Bounds along a uniform stretch of H₆⁴⁺ (centred trigonal bipyramid)

Two electrons move in the continuum around fixed nuclei: H(2) and H(3) are the poles of a trigonal bipyramid and H(4), H(5) and H(6) its equator, all at a distance R from H(1) at its centre. In atomic units Ĥ = h₁ + h₂ + 1/r₁₂ + 11.4746…/R, with h = −∇²/2 − 1/r_H(1) − 1/r_H(2) − 1/r_H(3) − 1/r_H(4) − 1/r_H(5) − 1/r_H(6), and the last term of Ĥ is the Coulomb energy among the centres. A third electron is also added, with its own h and repulsions. The point group is D3h, with H(1) at (0, 0, 0)R, H(2) at (0, 0, 1.00)R and H(4) at (1.00, 0, 0)R and the others placed by symmetry. Enclose the lowest singlet, triplet, doublet and quartet at R = 1.25, 2 and 3, and the two-electron levels between those sizes.

Bounds are rounded outwards (lower ones down, upper ones up), with a²L rounded down and the tangents' coefficients up. Gaps come from the printed numbers.

Certified lower bounds on the lowest few levels of h are:

R | 1a₁′ | 1a₂″ | 1e′ | 2a₁′
1.25 | −4.228 | −2.994 | −2.891 | −2.171
2 | −2.9667 | −2.2949 | −2.2320 | −1.9197
3 | −2.1752 | −1.7642 | −1.7277 | −1.6224

The electrons' repulsion is positive, so filling those levels gives a lower bound, called bare. Bazley's bound restores part of the repulsion, by the Cauchy–Schwarz inequality 1/r₁₂ ≥ (Q r₁₂ Q)⁻¹ on a set Q of orbital pairs. Correlated Gaussians give the upper bound. If that lies below Bazley's bound ρ on the next level of the same symmetry (or a later one, if several are treated together), their residual, weighted by the inverse kinetic energy, gives a third lower bound (Temple and Lehmann). The lowest singlet has no node and so is totally symmetric, while for other spins the lower bounds are taken over every symmetry and Gaussians are tried in the likeliest. The leading configurations' weights are uncertified. These first tables omit the Coulomb energy among the centres, and give in brackets the gap to the upper bound as a share of the trial function's mean electron repulsion W.

R | lowest singlet found | W | bare | Bazley | ρ | best enclosure
1.25 | ¹A₁′ (1a₁′)² 97% | 0.795 | −8.456 | −7.629 (5.6%) | −5.839 | [−7.5846567, −7.5846278] (0.0036%)
2 | ¹A₁′ (1a₁′)² 93%, 1a₁′ 3a₁′ 3% | 0.564 | −5.9334 | −5.3181 (4.9%) | −4.482 | [−5.291041, −5.290504] (0.095%)
3 | ¹A₁′ (1a₁′)² 85%, 1a₁′ 3a₁′ 7% | 0.419 | −4.3504 | −3.8551 (4.2%) | −3.487 | [−3.837603, −3.837389] (0.051%)

R | lowest triplet found | W | bare | Bazley | ρ | best enclosure
1.25 | ³A₂″ 1a₁′ 1a₂″ 99% | 0.549 | −7.222 | −6.668 (3.1%) | −5.365 | [−6.6509475, −6.6509068] (0.0074%)
2 | ³A₂″ 1a₁′ 1a₂″ 98% | 0.398 | −5.2616 | −4.8519 (2.3%) | −3.92 | [−4.843143, −4.842749] (0.099%)
3 | ³A₂″ 1a₁′ 1a₂″ 97% | 0.295 | −3.9394 | −3.6301 (3.1%) | −3.17 | [−3.621084, −3.620950] (0.045%)

R | lowest doublet found | W | bare | Bazley | ρ | best enclosure
1.25 | ²A₂″ | 1.889 | −11.450 | −9.455 (4.2%) | −8.479 | [−9.3939, −9.3753] (0.98%)
2 | ²A₂″ | 1.336 | −8.2283 | −6.765 (3.2%) | −6.179 | [−6.7520, −6.7221] (2.2%)
3 | ²A₂″ | 0.953 | −6.1146 | −5.011 (3.1%) | −4.674 | [−5.011, −4.9819] (3.1%)

R | lowest quartet found | W | bare | Bazley | ρ | best enclosure
1.25 | ⁴E″ | 1.553 | −10.113 | −8.503 (2.4%) | −7.618 | [−8.4836, −8.4652] (1.2%)
2 | ⁴E″ | 1.123 | −7.4936 | −6.314 (1.8%) | −5.719 | [−6.314, −6.2936] (1.8%)
3 | ⁴E″ | 0.813 | −5.6671 | −4.799 (2.1%) | −4.39 | [−4.799, −4.7817] (2.1%)

R | triplet − singlet with Bazley's bounds | with the best
1.25 | [0.9166278, 0.9780932] | [0.9336803, 0.9337499]
2 | [0.438604, 0.475351] | [0.447361, 0.448292]
3 | [0.207289, 0.234150] | [0.216305, 0.216653]

Scaling lengths by R turns R²Ĥ into a kinetic energy plus R times a fixed potential, so for the total energy R²E is concave. At each size a, adding the centres' unrounded energy gives totals L ≤ E ≤ U. Chords of a²L bound R²E from below, and the trial function, of kinetic energy T, gives the tangent a²T + a(U − T)R from above. U is raised by 0.0001, which covers the rounding of T for R ≥ a/2.

a | singlet [L, U] | T | a²L | tangent | halfway to the next size
1.25 | [1.5950, 1.5953] | 1.9425 | 2.4921 | 3.0352 − 0.4340R | E(1.625) ∈ [0.809, 0.874]
2 | [0.4463, 0.4470] | 1.1396 | 1.7852 | 4.5584 − 1.3852R | E(2.5) ∈ [0.133, 0.175]
3 | [−0.0128, −0.0123] | 0.7889 | −0.1152 | 7.1001 − 2.4036R | —

a | triplet [L, U] | T | a²L | tangent | halfway to the next size
1.25 | [2.5288, 2.5290] | 2.3905 | 3.9512 | 3.7352 + 0.1732R | E(1.625) ∈ [1.425, 1.509]
2 | [0.8942, 0.8947] | 1.4329 | 3.5768 | 5.7316 − 1.0764R | E(2.5) ∈ [0.432, 0.487]
3 | [0.2038, 0.2041] | 1.0068 | 1.8342 | 9.0612 − 2.4081R | —